Ground-state bootstrap of a Kerr oscillator with two-photon driving

A bosonic mode a has, with no cut-off on the number of quanta,
  H = a†²a² − a†a − 0.25(a†² + a²) − 0.1(a†³a + a†a³).
Bound its lowest eigenvalue E₀ on both sides.

Bounds, including derived ones, are rounded outwards (lower ones down, upper ones up). Widths and growth factors come from the printed numbers.

Means are taken in a ground state, averaged over a → −a and complex conjugation, so they are real. The equation of motion is
  [a, H] = −0.3a†²a + 2a†a² − 0.1a³ − 0.5a† − a
For y(m, n) = ⟨a†ᵐaⁿ⟩, stationarity is the recursion
  −0.1(m − 3n) y(m + 2, n) + 2(m − n) y(m + 1, n + 1) − 0.1(3m − n) y(m, n + 2) + 0.1n(3n + 2) y(m + 1, n − 1) + (m − n)(m + n − 2) y(m, n) − 0.1m(3m + 2) y(m − 1, n + 1) + 0.05n(n − 1)(2n + 1) y(m, n − 2) − 0.05m(m − 1)(2m + 1) y(m − 2, n) = 0
Some of its first cases, as ⟨[O, H]⟩ = 0, are
  O = a²: −0.2⟨a⁴⟩ + 4⟨a†a³⟩ − 0.6⟨a†²a²⟩ − 1.6⟨a†a⟩ − 0.5 = 0
  O = a†a³: 4⟨a†²a⁴⟩ − 0.8⟨a†³a³⟩ + 0.5⟨a⁴⟩ + 4⟨a†a³⟩ − 3.3⟨a†²a²⟩ − 2.1⟨a†a⟩ = 0
  O = a⁴: −0.4⟨a⁶⟩ + 8⟨a†a⁵⟩ − 1.2⟨a†²a⁴⟩ + 8⟨a⁴⟩ − 5.6⟨a†a³⟩ − 5.4⟨a²⟩ = 0
  O = a†a⁵: −0.2⟨a†a⁷⟩ + 8⟨a†²a⁶⟩ − 1.4⟨a†³a⁵⟩ + 0.5⟨a⁶⟩ + 16⟨a†a⁵⟩ − 8.5⟨a†²a⁴⟩ − 11⟨a†a³⟩ = 0
No operator lowers the ground energy, so ⟨O†[H, O]⟩ ≥ 0:
  O = a: 0.4⟨a†a³⟩ − 2⟨a†²a²⟩ + 0.5⟨a²⟩ + ⟨a†a⟩ ≥ 0
  O = a†: −0.4⟨a†a³⟩ + 2⟨a†²a²⟩ − 1.1⟨a²⟩ + 3⟨a†a⟩ − 1 ≥ 0
  O = a†a: 0.4⟨a†a³⟩ + ⟨a²⟩ ≥ 0
  O = a²: 0.8⟨a†²a⁴⟩ − 4⟨a†³a³⟩ + 1.6⟨a†a³⟩ + 0.5⟨a²⟩ ≥ 0
  O = a†²: −0.8⟨a†²a⁴⟩ + 4⟨a†³a³⟩ − 5.6⟨a†a³⟩ + 24⟨a†²a²⟩ − 7.3⟨a²⟩ + 24⟨a†a⟩ ≥ 0

For a short certificate, H equals −1.22 + v†Gv, where the positive pivots of G's Gaussian elimination show that it is a sum of squares:
  v = (a², a†a, a†², 1), G = [0.1031, 0.045, 0, −0.119; 0.045, 0.872, −0.145, −0.9858; 0, −0.145, 0.0249, 0.159; −0.119, −0.9858, 0.159, 1.1702], pivots ≈ 0.10, 0.85, 2.3×10⁻⁴, 0.0096
So E₀ ≥ −1.22.

By themselves, squares O†O with O above degree 2 add nothing, since their leading terms can't cancel. They count in the rows that impose both ⟨O†O⟩ ≥ 0 and ⟨O†[H, O]⟩ ≥ 0. The table has the least and greatest ⟨H⟩ that the constraints allow, for all O up to a degree, from exactly checked semidefinite duals. The width between them is relative to 0.490, the best upper bound's gain over the best coherent state, whose energy is about −0.703.

constraints | free moments | lower | upper | width | seconds
squares only | 5 | −1.209 | none | — | 0.02
both, degree 2 | 6 | −1.209 | −0.235 | 2.0 | 0.04
both, degree 3 | 8 | −1.1960 | −0.917 | 0.57 | 0.06
both, degree 4 | 10 | −1.193245235 | −1.193245215 | 4.1×10⁻⁸ | 0.09

A trial state with 70 oscillator states gives E₀ ≤ −1.193245234. With constraints left out at degree 3, each bound's distance from the opposite end of the best interval, [−1.193245235, −1.193245234], grows by the factor in brackets:

restriction | lower | upper
O above degree 2 only annihilates | −1.2029 (×3.5) | −0.605 (×2.1)
O above degree 2 has at most one creation operator | −1.1962 (×1.1) | −0.605 (×2.1)
⟨O†[H, O]⟩ ≥ 0 only to degree 2, stationarity kept | −1.1960 (×1.0) | −0.715 (×1.7)
⟨O†O⟩ only to degree 2 | −1.1973 (×1.5) | −0.859 (×1.2)

With ⟨H⟩ at most the trial state's energy, the constraints bound other means, beside uncertified values.

mean of | certified at degree 3 | an optimum with squares only
a†a | [1.101, 1.160] | 1.20
a†²a² | [0.314, 0.389] | 0.44
a†² + a² | [1.114, 1.153] | 1.26

The best coherent state, rounded to a = 1, gives E₀ ≤ −0.700. On the Fock states |1⟩, |3⟩, |5⟩,
  H = [−1, −0.35√6, 0; −0.35√6, 3, −1.1√5; 0, −1.1√5, 15],
and the vector (1, 0.22, 0.03) gives E₀ ≤ −1.1922. The ratio ⟨a†²a²⟩/⟨a†a⟩² is in [0.233, 0.321], so the number distribution is narrower than Poisson's.